Choosing moments to bound the energy of a 10-site piece of the triangular lattice in the Hubbard model

The sites, with one orbital each, lie on a triangular grid:

   1
 2   3   4   5
       6       7
         8   9  10

The 13 nearest-neighbour bonds are 1–2–3–4–5, 8–9–10, 1–3, 3–6, 4–6, 5–7, 6–8, 7–9 and 7–10. The Hamiltonian is H = −t Σ hᵢⱼ + U Σ nᵢ↑nᵢ↓, where hᵢⱼ = Σσ (c†ᵢσ cⱼσ + h.c.) hops along a bond. Here t = 1 and U = 12, so energies are in units of t.

E₀ is the lowest energy of this finite lattice model with five electrons. Which of 10 families of constraints raise a lower bound on it most cheaply?

Bounds are rounded outwards (lower ones down, upper ones up), and in the table of candidates, shares between 1.5% and 2% are rounded down. Unless stated otherwise, gaps and percentages come from the printed numbers.

The one-electron levels are −2.770, −2.248, −1.235, −1, 0.235, 1 (twice), 1.248, 1.770 and 2, so five free electrons leave an open shell, with one in the orbital at −1.235, at a total of −11.27. With the interaction, the best determinant found, with Sᶻ = 3/2, gives E₀ ≤ −7.0335, and a Lanczos vector of spin 1/2 over 5400 determinants gives E₀ ≤ −8.5013. Their difference, 1.4678, serves as the correlation energy.

A ground state chosen with total Sᶻ = ½ makes the matrix ⟨A†B⟩ positive semidefinite for A, B in any list of operators, and has ⟨A†(Σnᵢ − 5)⟩ = ⟨A†(Sᶻ − ½)⟩ = 0, so the least ⟨H⟩ under these conditions is a lower bound. The first list has 1, cᵢσ, nᵢ, nᵢ↑nᵢ↓, cᵢ↑cᵢ↓, the spins Sᵢ and their adjoints. Averaging over the four permutations of the sites that preserve H leaves 292 unknown moments, and the bound is −11.2718, which up to rounding is no better than dropping the interaction. No state has the optimal moments found. They make site 3 empty, single and double with probabilities p₀ = 0.286, p₁ = 0.714 and p₂ = 0.000, for which Cauchy–Schwarz limits √(⟨h₁₃⟩² + ⟨h₂₃⟩² + ⟨h₃₄⟩² + ⟨h₃₆⟩²) to √(8p₁)(√p₀ + √p₂) = 1.28, yet they have √(0.986² + 0.986² + 0.876² + 0.876²) = 1.87.

At site 4 the equations of motion are
  [c₄↑, H] = −c₃↑ − c₅↑ − c₆↑ + 12n₄↓c₄↑,
  [n₄↓c₄↑, H] = 12n₄↓c₄↑ − (n₄↓c₃↑ − S⁻₄c₃↓ + c†₃↓c₄↑c₄↓) − (n₄↓c₅↑ − S⁻₄c₅↓ + c†₅↓c₄↑c₄↓) − (n₄↓c₆↑ − S⁻₄c₆↓ + c†₆↓c₄↑c₄↓).
They suggest some of these 10 candidates, each taken together with adjoints, spin-rotated images and i ↔ j:
- Hubbard operators: nᵢ↓cᵢ↑ on the 10 sites
- bond hops: c†ᵢσ cⱼσ′ on the 13 bonds
- bond pairs: cᵢσ cⱼσ′ on the 13 bonds
- spin-dressed electrons: Sᶻᵢcⱼ↑ + S⁻ᵢcⱼ↓ on the 13 bonds
- charge-dressed electrons: nᵢcⱼ↑ on the 13 bonds
- electron triples: cᵢ↑cᵢ↓cⱼ↑ on the 13 bonds
- spin-dressed Hubbard operators: Sᶻᵢ(nⱼ↓ − ½)cⱼ↑ + S⁻ᵢ(nⱼ↑ − ½)cⱼ↓ on the 13 bonds
- distant spin dressings: Sᶻᵢcₖ↑ + S⁻ᵢcₖ↓ on the 14 pairs i, k two bonds apart
- distant charge dressings: nᵢcₖ↑ on the 14 pairs i, k two bonds apart
- two-site density matrices: ρ ⪰ 0 on the 13 bonds

Each round tries every candidate left. The table gives the share of the remaining gap that it closes, and in brackets the moments that it adds. Of those that close at least 2% and a third of the round's largest share, the best per added moment is kept. A row ends when its family is kept, and too large means over 3500 moments. Nothing tried in round 6 reaches 2%, so we stop there. Figures for sets whose bounds aren't printed use unrounded values.

candidate | round 1 | round 2 | round 3 | round 4 | round 5 | round 6
Hubbard operators | 45% (124) | 34% (82)
bond hops | 58% (722) | 50% (696) | 35% (696) | 4% (615) | 3% (615) | too large
bond pairs | 7% (304) | 27% (278) | 19% (278) | 0.1% (245) | 0.1% (245) | 0% (221)
spin-dressed electrons | 0% (477) | 20% (435) | 64% (596)
charge-dressed electrons | 4% (453) | 30% (411) | 46% (563) | 20% (911) | 16% (1292)
electron triples | 0% (351) | 0% (319) | 0% (319) | 0% (295) | 0% (295) | 0.1% (271)
spin-dressed Hubbard operators | 0% (516) | 15% (474) | 51% (596) | 24% (899)
distant spin dressings | 0% (504) | 0% (504) | 6% (634) | 17% (1120) | 18% (1508) | too large
distant charge dressings | 0% (474) | 8% (474) | 6% (598) | 3% (1065) | 1.8% (1427) | too large
two-site density matrices | 27% (42)

round | added | moments | largest block | seconds for the kept set | E₀ ≥ | gap/correlation energy
1 | two-site density matrices | 334 | 17 | 0.2 | −10.5209 | 138%
2 | Hubbard operators | 416 | 17 | 0.2 | −9.8308 | 91%
3 | spin-dressed electrons | 1012 | 25 | 1.1 | −8.9861 | 33%
4 | spin-dressed Hubbard operators | 1911 | 38 | 4.9 | −8.8678 | 25%
5 | charge-dressed electrons | 3203 | 51 | 16 | −8.8094 | 21%

The charge-dressed electrons work together with the two-site density matrices: they raise the bound by 0.114 in round 1, but by 0.597 in round 2. Once the spin-dressed electrons are in, the gain from spin-dressed Hubbard operators falls from 0.683 to 0.1183. Leaving one family out of the final set multiplies its gap by 1.02 (two-site density matrices), 3.4 (Hubbard operators), 1.84 (spin-dressed electrons), 1.26 (spin-dressed Hubbard operators) and 1.19 (charge-dressed electrons).

Here are some uncertified moments of the optima found, beside the symmetry-averaged trial state's. Some spin correlations are left out.

moment | round 1 | round 2 | round 5 | trial state
⟨n₁⟩ | 0.372 | 0.430 | 0.468 | 0.408
⟨n₃⟩ | 0.561 | 0.507 | 0.540 | 0.513
⟨n₄⟩ | 0.545 | 0.523 | 0.507 | 0.462
⟨n₅⟩ | 0.582 | 0.540 | 0.503 | 0.575
⟨n₇⟩ | 0.532 | 0.552 | 0.520 | 0.542
⟨n₁↑n₁↓⟩ | 0.001 | 0.001 | 0.004 | 0.003
⟨n₃↑n₃↓⟩ | 0.005 | 0.0005 | 0.013 | 0.014
⟨n₄↑n₄↓⟩ | 0.001 | 0.002 | 0.006 | 0.004
⟨n₅↑n₅↓⟩ | 0.000 | 0.001 | 0.002 | 0.003
⟨n₇↑n₇↓⟩ | 0.001 | 0.002 | 0.008 | 0.011
⟨h₁₂⟩ | 0.739 | 0.859 | 0.853 | 0.757
⟨h₁₃⟩ | 0.798 | 0.700 | 0.730 | 0.754
⟨h₃₄⟩ | 0.857 | 0.730 | 0.703 | 0.680
⟨h₄₅⟩ | 0.891 | 0.746 | 0.683 | 0.645
⟨h₄₆⟩ | 0.723 | 0.756 | 0.685 | 0.509
⟨S₁·S₂⟩ | – | – | −0.064 | −0.046
⟨S₁·S₃⟩ | – | – | −0.104 | −0.097
⟨S₃·S₄⟩ | – | – | −0.084 | −0.078
⟨S₄·S₅⟩ | – | – | −0.018 | −0.015

The mean occupations per one-electron orbital, each rounded on its own, are:

level | round 1 | round 2 | round 5 | trial state
−2.770 | 1.916 | 1.637 | 1.713 | 1.686
−2.248 | 1.814 | 1.558 | 1.621 | 1.681
−1.235 | 0.267 | 0.813 | 0.603 | 0.230
−1.000 | 0.968 | 0.975 | 0.725 | 0.961
0.235 | 0.021 | 0.003 | 0.068 | 0.118
1.000 | 0.001 | 0.001 | 0.055 | 0.059
1.248 | 0.004 | 0.006 | 0.063 | 0.081
1.770 | 0.005 | 0.004 | 0.060 | 0.068
2.000 | 0.003 | 0.001 | 0.036 | 0.055

With the multipliers checked in interval arithmetic, the families kept give −8.8094 ≤ E₀ ≤ −8.5013. For other values of U, here is the bracket with the first list and Hubbard operators, and the share of it that one more family closes.

U | −8 | −2 | 1 | 2 | 4 | 8 | 16
E₀ ≤ | −21.210 | −12.867 | −10.695 | −10.235 | −9.576 | −8.852 | −8.312
E₀ ≥ | −22.835 | −13.251 | −10.793 | −10.535 | −10.281 | −10.099 | −9.980
bond hops | 20% | 37% | 34% | 37% | 36% | 36% | 38%
bond pairs | 0% | 0% | 0% | 0% | 0% | 0.1% | <0.1%
spin-dressed electrons | 25% | 50% | 74% | 71% | 65% | 63% | 62%
charge-dressed electrons | 49% | 63% | 65% | 58% | 51% | 50% | 51%
electron triples | 0% | 0% | 0% | 0% | 0% | 0% | 0%
spin-dressed Hubbard operators | 13% | 15% | 42% | 43% | 45% | 47% | 52%
distant spin dressings | 4% | 14% | 40% | 34% | 22% | 12% | 7%
distant charge dressings | 7% | 12% | 23% | 16% | 10% | 6% | 3%
two-site density matrices | 43% | 41% | 32% | 23% | 18% | 15% | 12%